9 to 85 fermions held together by a linear potential

N identical fermions move in the three-dimensional continuum at zero total momentum, with H = Σpᵢ²/2m + Σv(rᵢⱼ) over all pairs and v(r) = r. Units are ħ = m = 1. They have four spin states. Bound the bottom E of the spectrum when these hold 3 + 2 + 2 + 2, 4 + 4 + 4 + 2, 9 + 9 + 8 + 3 or 35 + 24 + 23 + 3 particles.

Bounds are rounded outwards (lower ones down, upper ones up), with each boson energy in the summary rounded up. Gaps come from the printed numbers.

Pairs. At zero total momentum H is the sum over pairs of ap² + v with a = 2/N (Hall–Post), so an even pair is above that operator's lowest even level, and an odd pair above its lowest odd one. Even pairs outnumber odd ones by at most Σ(column − row) over the Young diagram whose columns are the spin populations.
Stars. H is also half the sum, over each choice of a central particle, of the others moving independently around it in ap² + v with a = 1/(N − 1) (Lévy-Leblond). They must fill its levels by Pauli's rule. Let Fₙ be the sum of the lowest n states; labels such as 1p count the levels within a partial wave. A spin state with n particles then contributes [(N − n)Fₙ + nFₙ₋₁]/2.
Upper bounds come from determinants of oscillator orbitals, the lowest being exp(−r²/2s), filled in the order x, y, z, xx, xy, xz, yy, …. With Q quanta, their internal kinetic energy is (Q + (3/2)(N − 1))/2s, and their potential energy is a sum of Talmi integrals Iₖ, the means of v in the densities r²ᵏ exp(−r²/2s). As v is concave in r², any tangent α + λr² lies above it, and that solvable problem bounds E from the same side (envelope theory).

N = 3 + 2 + 2 + 2. At a = 2/9 the even and odd levels are at least 1.416 and 2.035. The diagram gives 6, so at least 15 of the 36 pairs are odd, and E ≥ 21 × 1.416 + 15 × 2.035 ≥ 60.26. At a = 1/8 the lowest states are at or above 1.169 (1s) and 1.680 (1p ×3), so E ≥ 3 F₃ + 12 F₂ + 3 F₁ = 3 × 4.529 + 12 × 2.849 + 3 × 1.169 ≥ 51.28. The determinant has Q = 5 and ⟨H⟩ = 8.5/s + (75/4)I₀ + 12I₁ + (21/4)I₂. At s = 0.394, I₀, I₁, … ≈ 1.001655, 1.335540, 1.602648, so ⟨H⟩ ≈ 21.574 + 43.221 and E ≤ 64.80. The tangent at r = 1.26 has α ≈ 0.6300 and λ ≈ 0.3968, so E ≤ 36α + 17√(18λ) ≤ 68.12.

N = 4 + 4 + 4 + 2. At a = 1/7 the even and odd levels are at least 1.222 and 1.757. The diagram gives −1, so at least 46 of the 91 pairs are odd, and E ≥ 45 × 1.222 + 46 × 1.757 ≥ 135.8. At a = 1/13 the lowest states are at or above 0.994 (1s) and 1.429 (1p ×3), so E ≥ 15 F₄ + 6 F₃ + 6 F₂ + F₁ = 15 × 5.281 + 6 × 3.852 + 6 × 2.423 + 1 × 0.994 ≥ 117.8. The determinant has Q = 10 and ⟨H⟩ = 14.75/s + 36I₀ + 40I₁ + 15I₂. At s = 0.299, I₀, I₁, … ≈ 0.87258, 1.1634, 1.3961, so ⟨H⟩ ≈ 49.33 + 98.89 and E ≤ 148.3. The tangent at r = 1.14 has α ≈ 0.5700 and λ ≈ 0.4386, so E ≤ 91α + 29.5√(28λ) ≤ 155.3.

N = 9 + 9 + 8 + 3. At a = 2/29 the even and odd levels are at least 0.958 and 1.378. The diagram gives −69, so on average at least 237.5 of the 406 pairs are odd, and E ≥ 168.5 × 0.958 + 237.5 × 1.378 ≥ 488.6. At a = 1/28 the lowest states are at or above 0.769 (1s), 1.106 (1p ×3), 1.346 (2s) and 1.398 (1d ×5), so E ≥ 20 F₉ + 19.5 F₈ + 4 F₇ + 13 F₃ + 1.5 F₂ = 20 × 11.025 + 19.5 × 9.627 + 4 × 8.229 + 13 × 2.981 + 1.5 × 1.875 ≥ 482.7. The determinant has Q = 39 and ⟨H⟩ = 40.5/s + (413/4)I₀ + 176I₁ + (77/4)I₂ + 79I₃ + (57/2)I₄. At s = 0.199, I₀, I₁, … ≈ 0.71186, 0.94915, 1.1390, 1.3017, 1.4463, so ⟨H⟩ ≈ 203.52 + 406.53 and E ≤ 610.1. The tangent at r = 1.05 has α ≈ 0.5250 and λ ≈ 0.4762, so E ≤ 406α + 81√(58λ) ≤ 638.9.

N = 35 + 24 + 23 + 3. At a = 2/85 the even and odd levels are at least 0.6699 and 0.9631. The diagram gives −1048, so at least 2309 of the 3570 pairs are odd, and E ≥ 1261 × 0.6699 + 2309 × 0.9631 ≥ 3068. At a = 1/84 the lowest states are at or above 0.5338 (1s), 0.7674 (1p ×3), 0.9334 (2s), 0.9700 (1d ×5), 1.1152 (2p ×3), 1.1533 (1f ×7), 1.2605 (3s), 1.2854 (2d ×5) and 1.3230 (1g ×9), so E ≥ 25 F₃₅ + 17.5 F₃₄ + 30.5 F₂₄ + 43 F₂₃ + 11.5 F₂₂ + 41 F₃ + 1.5 F₂ = 25 × 39.6326 + 17.5 × 38.3096 + 30.5 × 25.1548 + 43 × 23.8694 + 11.5 × 22.5840 + 41 × 2.0686 + 1.5 × 1.3012 ≥ 3801. The determinant has Q = 225 and ⟨H⟩ ≈ 175.5/s + 9630.5 √s. At s = 0.11, ⟨H⟩ ≈ 1595.5 + 3194.1 and E ≤ 4790. The tangent at r = 0.937 has α ≈ 0.4685 and λ ≈ 0.5336, so E ≤ 3570α + 351√(170λ) ≤ 5016.

Summary. The first bound puts every pair in the even level. The gap is between the best lower bound and the upper one, relative to the trial state's kinetic energy.
N | no Pauli rule | parity | stars | upper bound | gap
3 + 2 + 2 + 2 | 50.97 | 60.26 | 51.28 | 64.80 | 21% (parity)
4 + 4 + 4 + 2 | 111.2 | 135.8 | 117.8 | 148.3 | 25% (parity)
9 + 9 + 8 + 3 | 388.9 | 488.6 | 482.7 | 610.1 | 60% (parity)
35 + 24 + 23 + 3 | 2391 | 3068 | 3801 | 4790 | 62% (stars)
Subtracting the energy of a Gaussian state of as many bosons proves that antisymmetry costs at least 60.26 − 51.13 = 9.13 for N = 9, 135.8 − 111.6 = 24.2 for N = 14, 488.6 − 390.4 = 98.2 for N = 29 and 3801 − 2399 = 1402 for N = 85.